Temple and Schur bounds for Cr₂Fe₂ as a butterfly

Sites 1, 2 are Cr³⁺ (s = 3/2); sites 3, 4 are Fe³⁺ (s = 5/2). H = Σ J Sᵢ·Sⱼ over 5 bonds (model values, cm⁻¹):
J = 25 on 1–3
J = 22 on 2–4
J = 20 on 2–3
J = 18 on 1–4
J = 6 on 1–2
Bound E(S), the lowest energy of total spin S, and find the ground state's spin.

Bounds are rounded outwards (lower ones down, upper ones up), and the squared elements w and the terms of Schur's sum are rounded up. Errors and differences come from the printed numbers.

With S(…) summing spins, H is H₀ = 6 S₁·S₂ + 20 S(1,2)·S(3,4) plus V = 5 S₁·S₃ − 2 S₁·S₄ + 2 S₂·S₄. If S(1,2) and S(3,4) have spins a and b, H₀ has Kambe's levels ε = −7 a(a+1) − 10 b(b+1) + 10 S(S+1) − 22.5. Piece by piece,
  5 S₁·S₃ ≥ −5×(3/2)×(5/2 + 1) = −26.25
  −2 S₁·S₄ ≥ −2×(3/2)×(5/2) = −7.5
  2 S₂·S₄ ≥ −2×(3/2)×(5/2 + 1) = −10.5
So V ≥ −26.25 − 7.5 − 10.5 = −44.25.

By Weyl, a sector's nth level is at least its nth ε − 44.25; ρ is this bound for n = 2. Its first Kambe state has ⟨H⟩ = η ≥ E, where each bond of V adds J × projection factors × the dot product of the groups it joins. V's squared elements w to other states follow from 6j symbols, and only nonzero ones are listed. Temple gives E ≥ η − Σw/(ρ − η) if η < ρ. The Schur complement gives E ≥ L if L < ρ and Σ w/(ε − 44.25 − L) ≤ η − L.

S = 2, 14 multiplets: (a, b) = (3, 5) at ε = −346.5, (3, 4) at −246.5, (2, 4) at −204.5, (3, 3) at −166.5, …
  η = −346.5 + 5×(1/2)×(1/2)×(−18) − 2×(1/2)×(1/2)×(−18) + 2×(1/2)×(1/2)×(−18) = −369, and ρ = −290.75.
  To (3, 4) at −246.5: w = (5 + 2 − 2)²×11/24 < 11.46
  To (2, 4) at −204.5: w = (5 + 2 + 2)²×55/48 < 92.82
  Temple: E ≥ −369 − 104.28/78.25 ≥ −370.333.
  Schur: L = −369.911 works, as 11.46/79.161 + 92.82/121.161 ≤ 0.1448 + 0.7661 = 0.9109 ≤ 0.911.

S = 1, 10 multiplets: (a, b) = (3, 4) at ε = −286.5, (3, 3) at −206.5, (2, 3) at −164.5, (3, 2) at −146.5, …
  η = −286.5 + 5×(1/2)×(1/2)×(−15) − 2×(1/2)×(1/2)×(−15) + 2×(1/2)×(1/2)×(−15) = −305.25, and ρ = −250.75.
  To (3, 3) at −206.5: w = (5 + 2 − 2)²×15/28 < 13.4
  To (2, 3) at −164.5: w = (5 + 2 + 2)²×15/7 < 173.6
  Temple: E ≥ −305.25 − 187/54.5 ≥ −308.682.
  Schur: L = −307.25 works, as 13.4/56.5 + 173.6/98.5 ≤ 0.2372 + 1.7625 = 1.9997 ≤ 2.

S = 3, 15 multiplets: (a, b) = (3, 5) at ε = −286.5, (2, 5) at −244.5, (3, 4) at −186.5, (2, 4) at −144.5, …
  η = −286.5 + 5×(1/2)×(1/2)×(−15) − 2×(1/2)×(1/2)×(−15) + 2×(1/2)×(1/2)×(−15) = −305.25, and ρ = −288.75.
  To (2, 5) at −244.5: w = (5 − 2 − 2)²×9/8 = 1.125
  To (3, 4) at −186.5: w = (5 + 2 − 2)²×25/24 < 26.05
  To (2, 4) at −144.5: w = (5 + 2 + 2)²×11/12 = 74.25
  Temple: E ≥ −305.25 − 101.425/16.5 ≥ −311.397.
  Schur: L = −306.291 works, as 1.125/17.541 + 26.05/75.541 + 74.25/117.541 ≤ 0.0642 + 0.3449 + 0.6317 = 1.0408 ≤ 1.041.

Diagonalization certifies −369.71767 ≤ E(2) ≤ −369.71766. Errors from that upper end, relative to η − E ≈ −369 + 369.71766 = 0.71766, with Schur and Ritz keeping the lowest Kambe states exactly:
  Weyl: ≥ −390.75 (2931%)
  Temple: ≥ −370.333 (86%)
  1 state: ≥ −369.911 (27%), ≤ −369 (100%)
  2 states: ≥ −369.871 (21%), ≤ −369.107 (85%)
  3 states: ≥ −369.7188 (0.16%), ≤ −369.7117 (0.83%)
  5 states: ≥ −369.71836 (0.098%), ≤ −369.7135 (0.58%)
  9 states: ≥ −369.71767 (<0.01%), ≤ −369.71763 (<0.01%)
Second-order perturbation theory, −369 − 11.46/100 − 92.82/142 ≈ −369.768, is too low by 7.0% of η − E.

For other spins Weyl gives E(0) ≥ −270.75 from (3, 3), E(4) ≥ −250.75 from (3, 5), E(5) ≥ −150.75 from (3, 5), and no less for the rest. So S = 2 is lowest, by between −307.25 + 369.71766 = 62.46766 and −305.25 + 369.71767 = 64.46767 cm⁻¹.